Testing seven moments of three qubits

X, Y, Z are Pauli matrices. Does any state have these means?
  (a) ⟨X₁X₂⟩ = 0.5, ⟨X₁X₃⟩ = −0.7, ⟨X₁Z₂⟩ = 0.1, ⟨Z₂X₃⟩ = 0.5, ⟨Y₁X₂Y₃⟩ = −0.2, ⟨Y₁Z₂Y₃⟩ = −0.3, ⟨Z₁Z₂Z₃⟩ = 0.2
  (b) ⟨X₁X₂⟩ = −0.5, ⟨X₁X₃⟩ = 0.2, ⟨X₁Z₂⟩ = −0.2, ⟨Z₂X₃⟩ = −0.5, ⟨Y₁X₂Y₃⟩ = −0.1, ⟨Y₁Z₂Y₃⟩ = 0.8, ⟨Z₁Z₂Z₃⟩ = −0.6
  (c) ⟨X₁X₂⟩ = −0.5, ⟨X₁X₃⟩ = −0.1, ⟨X₁Z₂⟩ = 0.1, ⟨Z₂X₃⟩ = −0.5, ⟨Y₁X₂Y₃⟩ = 0.4, ⟨Y₁Z₂Y₃⟩ = 0.5, ⟨Z₁Z₂Z₃⟩ = −0.3
  (d) ⟨X₁X₂⟩ = −0.6, ⟨X₁X₃⟩ = 0.5, ⟨X₁Z₂⟩ = −0.3, ⟨Z₂X₃⟩ = −0.7, ⟨Y₁X₂Y₃⟩ = 0.2, ⟨Y₁Z₂Y₃⟩ = 0.1, ⟨Z₁Z₂Z₃⟩ = −0.4

(a) For A = x₁·X₁Z₂ + x₂·X₁X₃ + x₃·X₂X₃ + x₄·Z₂X₃ + x₅·iY₁Z₃ with real x, every state has ⟨A†A⟩ = xᵀMx ≥ 0. Here Mᵢⱼ is the real part of ⟨Oᵢ†Oⱼ⟩, for the operators O in A:
  M₁₁ = 1; M₁₂ = ⟨Z₂X₃⟩; M₁₃ = 0; M₁₄ = ⟨X₁X₃⟩; M₁₅ = −⟨Z₁Z₂Z₃⟩
  M₂₂ = 1; M₂₃ = ⟨X₁X₂⟩; M₂₄ = ⟨X₁Z₂⟩; M₂₅ = 0
  M₃₃ = 1; M₃₄ = 0; M₃₅ = ⟨Y₁X₂Y₃⟩
  M₄₄ = 1; M₄₅ = ⟨Y₁Z₂Y₃⟩
  M₅₅ = 1
With the given numbers, M = [[1, 0.5, 0, −0.7, −0.2], [0.5, 1, 0.5, 0.1, 0], [0, 0.5, 1, 0, −0.2], [−0.7, 0.1, 0, 1, −0.3], [−0.2, 0, −0.2, −0.3, 1]]. No principal 2 × 2 minor is negative. Completing squares,
  10xᵀMx = (1/10)(5x₂ + 10x₃ − 2x₅)² + (1/10)(10x₁ + 5x₂ − 7x₄ − 2x₅)² + (1/20)(10x₂ + 9x₄ + 4x₅)² + (1/420)(21x₄ − 124x₅)² − (2962/105)x₅².

The squared forms are independent, so a negative coefficient makes xᵀMx negative for some x, and no state has these means. For example, A = 2X₁Z₂ − X₁X₃ + X₂X₃ + 2Z₂X₃ + iY₁Z₃ demands 11 − 4⟨Z₂X₃⟩ + 8⟨X₁X₃⟩ − 4⟨Z₁Z₂Z₃⟩ − 2⟨X₁X₂⟩ − 4⟨X₁Z₂⟩ + 2⟨Y₁X₂Y₃⟩ + 4⟨Y₁Z₂Y₃⟩ ≥ 0, but 11 − 4·0.5 + 8·(−0.7) − 4·0.2 − 2·0.5 − 4·0.1 + 2·(−0.2) + 4·(−0.3) = −0.4.

(b) With the given numbers, M = [[1, −0.5, 0, 0.2, 0.6], [−0.5, 1, −0.5, −0.2, 0], [0, −0.5, 1, 0, −0.1], [0.2, −0.2, 0, 1, 0.8], [0.6, 0, −0.1, 0.8, 1]]. Completing squares,
  10xᵀMx = (1/10)(−5x₂ + 10x₃ − x₅)² + (2/5)(x₁ − x₂ + 5x₄ + 4x₅)² + (1/350)(44x₁ + 11x₂ + 35x₅)² + (3/68950)(−349x₁ + 394x₂)² − (485/394)x₁².

No state has these means: A = 2X₁Z₂ + 2X₁X₃ + X₂X₃ + 2Z₂X₃ − 3iY₁Z₃ demands 22 + 8⟨Z₂X₃⟩ + 8⟨X₁X₃⟩ + 12⟨Z₁Z₂Z₃⟩ + 4⟨X₁X₂⟩ + 8⟨X₁Z₂⟩ − 6⟨Y₁X₂Y₃⟩ − 12⟨Y₁Z₂Y₃⟩ ≥ 0, but 22 + 8·(−0.5) + 8·0.2 + 12·(−0.6) + 4·(−0.5) + 8·(−0.2) − 6·(−0.1) − 12·0.8 = −0.2.

(c) With the given numbers, M = [[1, −0.5, 0, −0.1, 0.3], [−0.5, 1, −0.5, 0.1, 0], [0, −0.5, 1, 0, 0.4], [−0.1, 0.1, 0, 1, 0.5], [0.3, 0, 0.4, 0.5, 1]]. Completing squares,
  10xᵀMx = (1/10)(−5x₂ + 10x₃ + 4x₅)² + (1/10)(10x₁ − 5x₂ − x₄ + 3x₅)² + (1/20)(10x₂ + x₄ + 7x₅)² + (1/2020)(99x₄ + 101x₅)² + (2524/505)x₄².

No square has a negative coefficient, which proves nothing by itself. But the means are those of 2|↑↑↑⟩ − 2|↑↑↓⟩ + 2|↑↓↑⟩ + |↑↓↓⟩ − 2|↓↑↑⟩ − |↓↑↓⟩ − |↓↓↑⟩ − |↓↓↓⟩ (with Z = 1 on ↑), of squared norm 20.

(d) With the given numbers, M = [[1, −0.7, 0, 0.5, 0.4], [−0.7, 1, −0.6, −0.3, 0], [0, −0.6, 1, 0, 0.2], [0.5, −0.3, 0, 1, 0.1], [0.4, 0, 0.2, 0.1, 1]]. Completing squares,
  10xᵀMx = (2/5)(−3x₂ + 5x₃ + x₅)² + (1/10)(10x₁ − 7x₂ + 5x₄ + 4x₅)² + (1/6)(3x₂ + x₄ + 8x₅)² + (1/66)(22x₄ − 7x₅)² − (75/22)x₅².

No state has these means: A = 4X₁Z₂ + 4X₁X₃ + 3X₂X₃ − 2iY₁Z₃ demands 45 + 32⟨Z₂X₃⟩ + 16⟨Z₁Z₂Z₃⟩ + 24⟨X₁X₂⟩ − 12⟨Y₁X₂Y₃⟩ ≥ 0, but 45 + 32·(−0.7) + 16·(−0.4) + 24·(−0.6) − 12·0.2 = −0.6.